Moment bounds for a ligand-centred triangle of ions of spin 3/2, 1/2 and 1/2, with an extra electron

The cluster has seven orbitals and 10 electrons, with model parameters in eV:
- ion A: orbitals d₁, d₂ and d₃ at ε = −6.8; U = 5, J = 0.8
- ions B and C: orbital d₁ at ε = 0; U = 5
- ligand L: orbitals x and y at ε = −6; U = 4, J = 1.2
Each atom has Σ εᵢnᵢ + U Σ nᵢ↑nᵢ↓, plus Kanamori's (U − 5J/2)nᵢnⱼ − 2J Sᵢ·Sⱼ + J(c†ᵢ↑c†ᵢ↓cⱼ↓cⱼ↑ + h.c.) for each pair of its orbitals. The hopping −t Σσ (c†ᵢσ cⱼσ + h.c.) has t = 1.2 for A(d₁)–L(x); t = −0.6 for B(d₁)–L(x) and C(d₁)–L(x); t = 1.04 for B(d₁)–L(y); t = −1.04 for C(d₁)–L(y).

E(S) is this finite model's lowest energy with total spin S, measured from −19.6 eV, the rounded minimum without hopping. Do high-degree operators on single atoms or bilinears between atoms give the better lower bound?

Bounds are rounded outwards (lower ones down, upper ones up). Gaps and percentages come from the printed numbers.

Writing n(s) for n electrons with spin s, the interacting atoms have these lowest energies at and near their fillings:
- A: 2(0) at −9.4; 2(1) at −11; 3(1/2) at −10.2; 3(3/2) at −12.6; 4(0) at −6; 4(1) at −7.6
- B and C: 0(0) at 0; 1(1/2) at 0; 2(0) at 5
- L: 2(0) at −9.2; 2(1) at −11.6; 3(1/2) at −12; 4(0) at −12

Without hopping, a lowest state has 3(3/2) on A, 1(1/2) on B, 2(0) on C and 4(0) on L, at −12.6 + 5 − 12. With it, numerical eigenvectors give E(0) ≤ −0.74643, E(1) ≤ −0.74547 and E(2) ≤ −0.79871. For certified lower bounds we minimize ⟨H⟩ over symmetric moments that make ⟨X†Y⟩ positive semidefinite for X and Y in one list for the whole cluster, in a state annihilated by Σnᵢ − 10, by the total Sᶻ − S and S⁺, and by operators that lead to an impossible sector. The list always has 1, c, c† and the bilinears within each atom.

One route adds the bilinears between atoms, which gives the D, Q and G conditions. The other makes each interacting atom's density matrix positive, and adds the spin-½ parts of its cubic operators c†cc and quintic ones c†c†ccc, with adjoints, in which just one orbital, a hopping one, appears an odd number of times. For example, with A's orbitals numbered in order, the commutator of c₁↑ with that atom's energy is −6.8c₁↑ + 5n₁↓c₁↑ + 2.6n₂↑c₁↑ + 3.4n₂↓c₁↑ − 0.8S⁻₂c₁↓ + 0.8c†₁↓c₂↓c₂↑ + 2.6n₃↑c₁↑ + 3.4n₃↓c₁↑ − 0.8S⁻₃c₁↓ + 0.8c†₁↓c₃↓c₃↑. Spin dressing adds Sᶻc↑ + S⁻c↓, with an ion's spin and another atom's hopping electron.

constraints | moments for each S | seconds | E(0) ≥ | E(1) ≥ | E(2) ≥ | gap/|E(0)|
atomic density matrices | 107, 214, 214 | 0.4 | −1.201 | −1.149 | −0.8006 | 61%
those + cubic | 212, 424, 424 | 1.7 | −0.970 | −0.941 | −0.79889 | 30%
those + cubic + quintic | 504, 1008, 1008 | 15 | −0.927 | −0.910 | −0.79889 | 24%
DQG | 240, 583, 583 | 1.9 | −0.7516 | −0.992 | −0.79872 | 0.69%
DQG + atomic density matrices | 263, 628, 628 | 6.0 | −0.7489 | −0.8157 | −0.79872 | 0.33%
both routes | 612, 1326, 1326 | 39 | −0.7485 | −0.7763 | −0.79872 | 0.28%
both + spin dressing | 948, 2063, 2063 | 88 | −0.74716 | −0.7693 | −0.79872 | 0.098%

For the singlet, which hopping takes down to −0.746 eV, the atomic route leaves 35 times the gap that DQG does. The trial states put the singlet 52.28 meV above the quintet, and the table proves at least 51.55 meV. These are some uncertified optimal moments for S = 0, each rounded on its own, where a hop is Σσ (c†c + h.c.).

mean of | first row | with cubic | DQG | last row | trial state, symmetrized
electrons in A(d₁) | 1.000 | 1.181 | 1.015 | 1.017 | 1.017
electrons in A(d₂) | 1.500 | 1.232 | 1.498 | 1.499 | 1.500
electrons in B(d₁) | 1.103 | 1.265 | 1.057 | 1.055 | 1.054
electrons in C(d₁) | 1.103 | 1.265 | 1.057 | 1.055 | 1.054
electrons in L(x) | 1.889 | 1.918 | 1.941 | 1.942 | 1.943
electrons in L(y) | 1.904 | 1.906 | 1.932 | 1.932 | 1.932
spin squared on A | 2.000 | 2.620 | 1.955 | 1.960 | 1.961
spin squared on B | 0.672 | 0.551 | 0.707 | 0.709 | 0.709
spin squared on C | 0.672 | 0.551 | 0.707 | 0.709 | 0.709
hop A(d₁)–L(x) | 0.666 | 0.514 | 0.350 | 0.342 | 0.340
hop B(d₁)–L(x) | −0.332 | −0.206 | −0.268 | −0.263 | −0.262
hop B(d₁)–L(y) | 0.499 | 0.475 | 0.356 | 0.356 | 0.356
hop C(d₁)–L(x) | −0.332 | −0.206 | −0.268 | −0.263 | −0.262
spin product of A and B | −0.848 | −1.087 | −0.929 | −0.933 | −0.933

Scaling every hopping changes the comparison as follows, leaving out S = 2 (within 1 meV throughout).

S | factor | E(S) ≤ | with cubic | gap | DQG | gap
0 | 0.25 | −0.047783 | −0.0628 | 31% | −0.047808 | 0.052%
0 | 0.5 | −0.19004 | −0.2503 | 32% | −0.19041 | 0.19%
0 | 2 | −2.8565 | −3.400 | 19% | −2.8991 | 1.5%
0 | 4 | −10.2402 | −10.827 | 5.7% | −10.2996 | 0.58%
1 | 0.25 | −0.0489 | −0.0615 | 26% | −0.367 | 651%
1 | 0.5 | −0.1928 | −0.2436 | 26% | −0.491 | 155%
1 | 2 | −2.7843 | −3.254 | 17% | −2.8793 | 3.4%
1 | 4 | −9.5067 | −9.976 | 4.9% | −9.5100 | 0.035%